Critical couplings of the well (1 + r + r²/2)e^(−r), from Birman–Schwinger traces

In the continuum in three dimensions, H = −∇² − g v(r) (ħ = 1, mass ½), with v(r) = (1 + r + r²/2)e^(−r). Bound states with ℓ = 0 appear at couplings g₁ < g₂ < …. Bound the first two from the sums Tₙ = Σⱼ gⱼ⁻ⁿ, then repeat for v multiplied by e^(−r) and for v multiplied by r.

Bounds are rounded outwards (lower ones down, upper ones up). Percentages come from the printed numbers.

At zero energy the reduced radial function obeys f″ = −g v f. Starting from f(∞) = 1, it is regular when the Jost function D(g) = f(0) vanishes. In f = Σ(−g)ⁿfₙ, with f₀ = 1, each fₙ₊₁ is v fₙ integrated twice from infinity. With D = Σ(−g)ⁿdₙ:

v f₀ = (1 + r + r²/2)e^(−r)
f₁ = (6 + 3r + r²/2)e^(−r)
d₁ = 6
v f₁ = (6 + 9r + 13r²/2 + 2r³ + r⁴/4)e^(−2r)
f₂ = (261/32 + 17r/2 + 59r²/16 + 3r³/4 + r⁴/16)e^(−2r)
d₂ = 261/32 = 8.15625
v f₂ = (261/32 + 533r/32 + 1041r²/64 + 139r³/16 + 85r⁴/32 + 7r⁵/16 + r⁶/32)e^(−3r)
f₃ = (56083/11664 + 59581r/7776 + 9379r²/1728 + 2771r³/1296 + 425r⁴/864 + r⁵/16 + r⁶/288)e^(−3r)
d₃ = 56083/11664 ≈ 4.808213
d₄ ≈ 1.578297, d₅ ≈ 0.3298273

Decimals are shown rounded, and later steps use unrounded values. D is the determinant Π(1 − g/gⱼ) of a positive kernel, so T₁ = d₁, T₂ = d₁T₁ − 2d₂, and so on by Newton's identities:

T₂ = 36 − 261/16 = 315/16 = 19.6875
T₃ = 945/8 − 783/16 + 56083/3888 = 81271/972 ≈ 83.612140
T₄ = 81271/162 − 82215/512 + 56083/1944 − 201078107/31850496 ≈ 363.63276
T₅ ≈ 1586.6761

Positivity means Tₙ^(−1/n) < g₁ < Tₙ₋₁/Tₙ. By Bonferroni's inequalities, the first zero of D cut off at order n is a lower bound for odd n and an upper one for even n. A validated node count gives 0.22904053 < g₁ < 0.22904054, and brackets give each printed bound's relative error, from the middle of that interval.

n | Tₙ^(−1/n) | Tₙ₋₁/Tₙ | zero at order n
1 | 0.166 (28%) | none | 0.166 (28%)
2 | 0.2253 (1.6%) | 0.305 (33%) | 0.256 (12%)
3 | 0.22868 (0.16%) | 0.2355 (2.8%) | 0.2276 (0.63%)
4 | 0.228999 (0.018%) | 0.22994 (0.39%) | 0.229109 (0.030%)
5 | 0.2290352 (0.0023%) | 0.22918 (0.061%) | 0.2290382 (0.0010%)

Four traces also define a 2×2 Ritz problem, (T₁ − gT₂)(T₃ − gT₄) = (T₂ − gT₃)², or g² − 3.188016g + 0.6788975 = 0. Its roots G₁ ≈ 0.22947 and G₂ ≈ 2.9585 give g₁ ≤ 0.22947, 2.1 times closer than T₃/T₄, and g₂ ≤ 2.96. Taking G₂⁻⁴ ≈ 0.0131 out of T₄ raises that trace's bound from 0.2289993 to g₁ ≥ 0.2290014, which removes 5.1% of its error. Taking G₁⁻² ≈ 18.991 out of T₂ gives g₂ ≥ 1.19, which is 15% below the node count's g₂ ≈ 1.4078.

For v multiplied by e^(−r):
v f₀ = (1 + r + r²/2)e^(−2r)
f₁ = (11/16 + r/2 + r²/8)e^(−2r)
d₁ = 11/16 = 0.6875
v f₁ = (11/16 + 19r/16 + 31r²/32 + 3r³/8 + r⁴/16)e^(−4r)
f₂ = (929/8192 + 171r/1024 + 107r²/1024 + r³/32 + r⁴/256)e^(−4r)
d₂ = 929/8192 ≈ 0.1134033
v f₂ = (929/8192 + 2297r/8192 + 5377r²/16384 + 449r³/2048 + 179r⁴/2048 + 5r⁵/256 + r⁶/512)e^(−6r)
f₃ = (785747/95551488 + 72745r/3981312 + 10801r²/589824 + 6869r³/663552 + 767r⁴/221184 + r⁵/1536 + r⁶/18432)e^(−6r)
d₃ = 785747/95551488 ≈ 0.008223284
d₄ ≈ 0.0003338470
T₂ = 121/256 − 929/4096 = 1007/4096 ≈ 0.2458496
T₃ = 11077/65536 − 10219/131072 + 785747/31850496 = 57593/497664 ≈ 0.1157267
T₄ ≈ 0.07956209 − 0.02788016 + 0.005653508 − 0.001335388 ≈ 0.05600005
Then g² − 26.80174g + 50.99685 = 0, so 2.05569 ≤ g₁ ≤ 2.0613 and, from T₂, 9.7 ≤ g₂ ≤ 24.8.

For v multiplied by r:
v f₀ = (r + r² + r³/2)e^(−r)
f₁ = (20 + 14r + 4r² + r³/2)e^(−r)
d₁ = 20
v f₁ = (20r + 34r² + 28r³ + 23r⁴/2 + 5r⁵/2 + r⁶/4)e^(−2r)
f₂ = (5075/64 + 959r/8 + 2597r²/32 + 253r³/8 + 237r⁴/32 + r⁵ + r⁶/16)e^(−2r)
d₂ = 5075/64 ≈ 79.29688
v f₂ = (5075r/64 + 12747r²/64 + 30807r³/128 + 5527r⁴/32 + 5095r⁵/64 + 775r⁶/32 + 305r⁷/64 + 9r⁸/16 + r⁹/32)e^(−3r)
f₃ = (1150375/8748 + 7230995r/23328 + 2629495r²/7776 + 6985045r³/31104 + 129389r⁴/1296 + 53191r⁵/1728 + 1423r⁶/216 + 545r⁷/576 + r⁸/12 + r⁹/288)e^(−3r)
d₃ = 1150375/8748 ≈ 131.5015
d₄ ≈ 119.3759
T₂ = 400 − 5075/32 = 7725/32 = 241.40625
T₃ = 38625/8 − 25375/16 + 1150375/2916 = 42418375/11664 ≈ 3636.692
T₄ ≈ 72733.839 − 19142.761 + 2630.030 − 477.504 ≈ 55743.60
Then g² − 1.024320g + 0.06249561 = 0, so 0.0650808 ≤ g₁ ≤ 0.065157 and, from T₂, 0.413 ≤ g₂ ≤ 0.960.

In these two cases node counts give g₁ ≈ 2.05620 and 0.0650863, and g₂ ≈ 11.562 and 0.47672, so g₂/g₁ goes from 6.15 to 5.62 and 7.32. Bargmann's 1/T₁ now falls short of g₁ by 29% and 23%, and T₂^(−1/2) by 1.9% and 1.1%.